A bound from hypervirial identities for a linear-plus-quartic potential in five dimensions

(a) A particle in five dimensions has H = −∇² + V with V = r⁴/4 − r/4 (ħ²/2m = 1). E₀ is its lowest energy with angular momentum ℓ = 2. Bound E₀ from below using only the relations between the moments of an eigenstate.
(b) As in (a), with V = 4r⁴ − r/4.
(c) As in (a), with V = 9r⁴ − r/4.

Bounds are rounded outwards (lower ones down, upper ones up). Gaps and percentages come from the rounded numbers as printed.

(a) Writing ψ = r²Yf(r), with Y a spherical harmonic, makes f a radial function in 9 dimensions, with ∇²f = f″ + 8f′/r and weight r⁸.

In an eigenstate the commutator of H with rⁿ⁺¹ d/dr averages to zero. Eliminating f′² by the equation of motion leaves E⟨rⁿ⟩ = ⟨rⁿV + rⁿ⁺¹V′/(2n + 2)⟩ − (n(n − 7)(n + 7)/(4(n + 1)))⟨rⁿ⁻²⟩. A combination of these reads E⟨w⟩ = ⟨wU⟩, and if its weight w(r) is positive then E ≥ inf U.

Here
  n = 1: E⟨r⟩ = ⟨r⁵/2 − 5r²/16 + 6/r⟩
The weight w = r gives wU = r⁵/2 − 5r²/16 + 6/r, and
  r²(U − 4) = r⁶/2 − 5r³/16 − 4r² + 6 = (r − 4/3)²(r⁴/2 + 4r³/3 + 8r²/3 + 1913r/432 + 497/162) + 25r/81 + 398/729 ≥ 0
so E₀ ≥ 4.

Upper bound. The mean energy of any trial state is at least E₀. The state f = e^(−a²r²/2) has ⟨rⁿ⁺²⟩/⟨rⁿ⟩ = (n + 9)/(2a²) and ⟨r⟩ = 128/(35√π·a), and kinetic energy 9a²/2. So ⟨H⟩ = 9a²/2 + 99/(16a⁴) − 32/(35√π·a), which has a minimum near a = 1.18, and a = 6/5 gives E₀ ≤ 162/25 + 6875/2304 − 16/(21√π) < 9.04.

So 4.00 ≤ E₀ ≤ 9.04, a gap of 56% of the height above the bottom of the well (9.08). Numerically (uncertified) E₀ ≈ 8.959. On the same scale the lower bound misses it by 55%, and the upper by 0.89%.

(b) Here
  n = 0: E = ⟨12r⁴ − 3r/8⟩
  n = 1: E⟨r⟩ = ⟨8r⁵ − 5r²/16 + 6/r⟩
The weight w = r + 1/5 gives wU = 8r⁵ + 12r⁴/5 − 5r²/16 − 3r/40 + 6/r, and
  r(5r + 1)(U − 21/2) = 40r⁶ + 12r⁵ − 25r³/16 − 423r²/8 − 21r/2 + 30 = (r − 4/5)²(40r⁴ + 76r³ + 96r² + 3225r/32 + 375/8) + 2093r³/800 + 3r²/50 ≥ 0
so E₀ ≥ 21/2 = 10.5.

Upper bound. The state f = e^(−a²r²/2) has ⟨rⁿ⁺²⟩/⟨rⁿ⟩ = (n + 9)/(2a²) and ⟨r⟩ = 128/(35√π·a), and kinetic energy 9a²/2. So ⟨H⟩ = 9a²/2 + 99/a⁴ − 32/(35√π·a), which has a minimum near a = 1.88, and a = 11/6 gives E₀ ≤ 121/8 + 11664/1331 − 192/(385√π) < 23.61.

So 10.50 ≤ E₀ ≤ 23.61, a gap of 56% of the height above the bottom of the well (23.5). Numerically (uncertified) E₀ ≈ 23.412. On the same scale the lower bound misses it by 55%, and the upper by 0.84%.

(c) Here
  n = 1: E⟨r⟩ = ⟨18r⁵ − 5r²/16 + 6/r⟩
The weight w = r gives wU = 18r⁵ − 5r²/16 + 6/r, and
  r²(U − 745/48) = 18r⁶ − 5r³/16 − 745r²/48 + 6 = (r − 3/4)²(18r⁴ + 27r³ + 791r²/27 + 256r/9 + 32/3) + 233r⁴/216 ≥ 0
so E₀ ≥ 745/48 > 15.52.

Upper bound. The state f = e^(−a²r²/2) has ⟨rⁿ⁺²⟩/⟨rⁿ⟩ = (n + 9)/(2a²) and ⟨r⟩ = 128/(35√π·a), and kinetic energy 9a²/2. So ⟨H⟩ = 9a²/2 + 891/(4a⁴) − 32/(35√π·a), which has a minimum near a = 2.15, and a = 11/5 gives E₀ ≤ 1089/50 + 50625/5324 − 32/(77√π) < 31.06.

So 15.52 ≤ E₀ ≤ 31.06, a gap of 50% of the height above the bottom of the well (30.8). Numerically (uncertified) E₀ ≈ 30.799. On the same scale the lower bound misses it by 50%, and the upper by 0.85%.